The magnetization curve of the spin-1 Heisenberg asymmetric sawtooth chain

Each cell n ∈ ℤ has spins aₙ and bₙ of length 1 (ħ = 1), and

H = H₀ − h Sᶻ_total, with H₀ = Σₙ [aₙ·bₙ + 0.5 bₙ·aₙ₊₁ + 1.5 aₙ·aₙ₊₁].

Bound M, the ground state's Sᶻ per cell, for h ≥ 0.

Bounds on energies, M and h are rounded outwards (lower ones down, upper ones up). Widths come from the printed bounds.

Let e(h) be the ground-state energy per cell. At h = 4.8, the translates of

K = a₂·b₂ + 0.5 b₂·a₃ + 0.75 a₁·a₂ + 0.75 a₂·a₃ − 0.75 aᶻ₁ − 2.8 aᶻ₂ − 1.25 aᶻ₃ − 4.8 bᶻ₂

add up to H. The cluster also holds b₁, which this operator leaves free but the sectors count. The lowest sectors of K begin at −7.7504 for total Sᶻ = 1 (45 states), −7.7504 for 2 (30), −7.7504 for 3 (15) and −7.562 for 4 (5). So e(4.8) ≥ −7.751.

Below, L ≤ e comes in the same way from clusters of up to seven spins, with optimized weights. These are separate certificates, which are not printed, and L(4.8) = −7.628 improves on the bound from K. A matrix-product state with ⟨H₀⟩ ≤ ε and magnetization m (both rounded safely) gives e ≤ U = ε − hm, rounded up. Reversing all spins shows that M ≥ 0 for h > 0. A ground state at h is a trial state at h′, so (h′ − h)M ≤ U(h) − L(h′), and the best h′ on each side gives the last column. A cluster certificate proves M = 2 for h > 7.542.

h | ε | m | U | L | proved M
0 | −2.7372 | 0 | −2.7372 | −2.822 | within ±0.60
0.6 | −2.5864 | 0.6492 | −2.9759 | −3.097 | 0.25 to 0.99
1.2 | −2.391 | 0.874 | −3.4398 | −3.571 | 0.57 to 1.08
1.8 | −2.2106 | 1 | −4.0106 | −4.152 | 0.76 to 1.15
2.4 | −2.1808 | 1.0125 | −4.6108 | −4.749 | 0.86 to 1.23
3 | −1.8811 | 1.1249 | −5.2558 | −5.383 | 0.93 to 1.32
3.6 | −1.5728 | 1.2183 | −5.9586 | −6.086 | 1.00 to 1.40
4.2 | −1.1988 | 1.3141 | −6.718 | −6.834 | 1.11 to 1.50
4.8 | −0.7447 | 1.415 | −7.5367 | −7.628 | 1.20 to 1.58
5.4 | −0.2063 | 1.5205 | −8.417 | −8.518 | 1.31 to 1.68
6 | 0.3911 | 1.6254 | −9.3613 | −9.423 | 1.44 to 1.78
6.6 | 1.0278 | 1.7264 | −10.3664 | −10.436 | 1.57 to 1.87
7.2 | 1.8213 | 1.8412 | −11.4353 | −11.486 | 1.67 to 1.95
7.8 | 3 | 2 | −12.6 | −12.6 | 2

The trial magnetization rises at every step of this grid until it saturates.

At h = 3.6, the rows 2.4 and 4.8 give (−4.749 + 5.9586)/1.2 ≤ M ≤ (−5.9586 + 7.628)/1.2. That interval depends on the cluster (a run of sites in the order a₁, b₁, a₂, …) as follows. The row a₁…a₃ beats the −7.751 of K on the same cluster, because K has simple weights in place of the optimal ones.

best of up to three clusters of each length, by the sum of both L | L(2.4) | L(4.8) | M(3.6) | width, as a part of saturation | time
a₁b₁a₂ | −5.462 | −7.977 | 0.41 to 1.69 | 64% | 0.04 s
a₁…b₂ | −5.445 | −7.971 | 0.42 to 1.68 | 63% | 0.05 s
a₁…a₃ | −4.788 | −7.748 | 0.97 to 1.50 | 27% | 0.1 s
a₁…b₃ | −4.786 | −7.747 | 0.97 to 1.50 | 27% | 0.4 s
first table (up to 7 spins) | −4.749 | −7.628 | 1.00 to 1.40 | 20% | 0.7 s

The rounded table can't prove an exactly flat plateau, but it limits how wide one can be. A state of magnetization M has ⟨H₀⟩ ≥ L + hM for every row of the first table. To be a ground state it must lie at or below every trial energy, which is possible only between the fields listed here for chosen values of M.

M | ⟨H₀⟩ ≥ | lowest h | highest h
0 | −2.822 | 0 | (−2.5864 + 2.822)/0.6492 ≤ 0.37
1 | −2.349 | (−2.349 + 2.5864)/(1 − 0.6492) ≥ 0.67 | (−1.5728 + 2.349)/(1.2183 − 1) ≤ 3.56